Sums of squares for a spin-½ chain with XX and XZ terms

Each site n ∈ ℤ has a spin ½, with Pauli matrices Xₙ, Yₙ, Zₙ, and

H = Σₙ [−XₙXₙ₊₁ + 2 XₙZₙ₊₁].

Bound the ground-state energy per site, e, by writing H as a constant plus squares.

Bounds are rounded outwards (lower ones down, upper ones up), but values after ≈ are rounded to the nearest. Gaps come from the printed numbers.

Term by term, e ≥ −3. Anticommuting terms do better, with a term shared among its translates where that helps: (X₁Z₂ − X₂X₃ + X₂Z₃)² = 3, so e ≥ −√3 ≥ −1.733.

A square A†A has a nonnegative mean, and a Pauli string's lies in [−1, 1]. Write ≃ for equality once summed over translates.
A = 7 + 4X₁Z₂ − 4X₂X₃ + 4X₂Z₃ has A†A = 97 + 56X₁Z₂ − 56X₂X₃ + 56X₂Z₃ ≃ 97 − 56X₁X₂ + 112X₁Z₂.
The summand of H is then ≃ (1/56) A†A − 97/56, so e ≥ −97/56 ≈ −1.7321. That does no better than the anticommuting sets.

Matrix-product states of bond dimension χ give e ≤ −1.6770 (χ = 2) and −1.6776 (χ = 4 to 32). The best product state found has −1.6180, which puts the correlation energy at about 0.0596. Gaps to −1.6776 below are fractions of that.

A semidefinite program finds the best squares built from all strings, of limited length, in a window of sites, with leftover terms of H bounded by their size:

most factors | most sites spanned | window | strings | e ≥ | gap | time
1 | 1 | 4 | 13 | −2.237 | 939% | 0.01 s
1 | 1 | 12 | 37 | −2.237 | 939% | 0.02 s
2 | 2 | 4 | 40 | −1.7321 | 91% | 0.01 s
2 | 2 | 10 | 112 | −1.711 | 56% | 0.1 s
2 | 3 | 6 | 100 | −1.703 | 43% | 0.09 s
3 | 3 | 4 | 112 | −1.7321 | 91% | 0.05 s
3 | 3 | 6 | 208 | −1.689 | 19% | 0.5 s
2 | 3 | 10 | 184 | −1.700 | 38% | 0.7 s
3 | 3 | 8 | 304 | −1.6803 | 4.5% | 4 s
3 | 4 | 6 | 397 | −1.689 | 19% | 2 s

So −1.6803 ≤ e ≤ −1.6776. The lower bound comes from the row (3, 3, 8), by a separate certificate that is not printed.

uncertified mean | best row's optimum | trial state
XₙXₙ₊₁ | 0.635 | 0.643
XₙZₙ₊₁ | −0.523 | −0.517